Ground state of a quantum graph with one independent loop and seven Dirichlet ends

The wires are AB, AD, BC, CI, DE, DF, DG, FH, GJ, HI, AO, BO, CO, FO, GO, HO, IO of length 1. On each, the Hamiltonian is −d²/dx². At an end marked O, ψ = 0. At the vertices A to J, ψ is continuous and its outgoing slopes add up to zero. Bound the lowest level λ₁.

Bounds are rounded outwards (lower ones down, upper ones up), and the tabulated energies are rounded up. Gaps come from the printed bounds.

The total length is 17, and cutting DE or GJ would isolate a part from O, so rearrangement onto an interval with one free end gives λ₁ ≥ π²/1156 ≥ 0.00853.

The torsion function w solves −w″ = 1. Its vertex values, named after the vertices, obey Σ(own − neighbour's)/ℓ = Σℓ/2, summed over a vertex's wires, of lengths ℓ:

6A − 2B − 2D = 3
−2A + 6B − 2C = 3
−2B + 6C − 2I = 3
−A + 4D − E − F − G = 2
−2D + 2E = 1
−2D + 6F − 2H = 3
−2D + 6G − 2J = 3
−2F + 6H − 2I = 3
−2C − 2H + 6I = 3
−2G + 2J = 1

So (A, B, C, D, E, F, G, H, I, J) = (190, 157, 146, 278, 323, 190, 229, 157, 146, 274)/90.

wire | ℓ | w, with x from the first end | maximum | ∫w | ∫w²
AB | 1 | 19/9 + 2x/15 − x²/2 | 53/25 at x = 2/15 | 2.011 | 4.06
AD | 1 | 19/9 + 133x/90 − x²/2 | 139/45 at D | 2.683 | 7.28
BC | 1 | 157/90 + 17x/45 − x²/2 | 1.816 at x = 17/45 | 53/30 | 3.12
CI | 1 | 73/45 + x/2 − x²/2 | 1.747 at x = 1/2 | 1.706 | 2.91
DE | 1 | 139/45 + x − x²/2 | 3.589 at E | 154/45 | 11.73
DF | 1 | 139/45 − 43x/90 − x²/2 | 139/45 at D | 2.683 | 7.28
DG | 1 | 139/45 − 2x/45 − x²/2 | 139/45 at D | 29/10 | 8.44
FH | 1 | 19/9 + 2x/15 − x²/2 | 53/25 at x = 2/15 | 2.011 | 4.06
GJ | 1 | 229/90 + x − x²/2 | 137/45 at J | 2.878 | 8.30
HI | 1 | 157/90 + 17x/45 − x²/2 | 1.816 at x = 17/45 | 53/30 | 3.12
AO | 1 | 19/9 − 29x/18 − x²/2 | 19/9 at A | 41/36 | 1.67
BO | 1 | 157/90 − 56x/45 − x²/2 | 1.744 at B | 43/45 | 1.17
CO | 1 | 73/45 − 101x/90 − x²/2 | 73/45 at C | 0.894 | 1.02
FO | 1 | 19/9 − 29x/18 − x²/2 | 19/9 at F | 41/36 | 1.67
GO | 1 | 229/90 − 92x/45 − x²/2 | 2.544 at G | 61/45 | 2.38
HO | 1 | 157/90 − 56x/45 − x²/2 | 1.744 at H | 43/45 | 1.17
IO | 1 | 73/45 − 101x/90 − x²/2 | 73/45 at I | 0.894 | 1.02

For a positive function, the least value of −w″/w is a lower bound (Barta), so λ₁ ≥ 1/max w ≥ 0.2786. As a trial state, w gives λ₁ ≤ ∫w/∫w² ≈ 31.16/70.40, at most 0.4427.

Grounding one more vertex (ψ = 0 there) gives a lowest level of at most λ₂. The new torsion function peaks at 2.585 for A, 3.245 for B, 3.428 for C, 1.510 for D, 2.387 for E, 2.585 for F, 71/29 for G, 3.245 for H, 3.428 for I and 113/37 for J. With D grounded it has A = 12/13, B = 33/26, C = 18/13, E = 1/2, F = 12/13, G = 1, H = 33/26, I = 18/13, J = 3/2 and peaks on CI, so Barta gives λ₂ ≥ 0.662.

With more digits, the energy of w is 31.161/70.404 ≈ 0.442603, and its variance is 17/70.404 − 0.442603² ≈ 0.045566. Temple's bound is 0.442603 − 0.045566/(0.662 − 0.442603), so λ₁ ≥ 0.2349, no better than Barta's 0.2786. Each further step solves −v″ = w and replaces w by v. The table gives its energy and variance, and Temple's bound both with λ₂ ≥ 0.662 and with λ₂ ≥ 0.874, which an exact count of levels proves.

step | upper | variance | lower, with 0.662 | with 0.874 | smaller gap/upper | time so far
1 | 0.44261 | 0.045566 | 0.2349 | 0.3369 | 24% | <1 ms
2 | 0.4158 | 0.00327 | 0.4025 | 0.4086 | 1.7% | 2 ms
3 | 0.4106388 | 0.0006633 | 0.4079 | 0.4092 | 0.35% | 4 ms
4 | 0.40956 | 0.00014 | 0.40900 | 0.40925 | 0.076% | 6 ms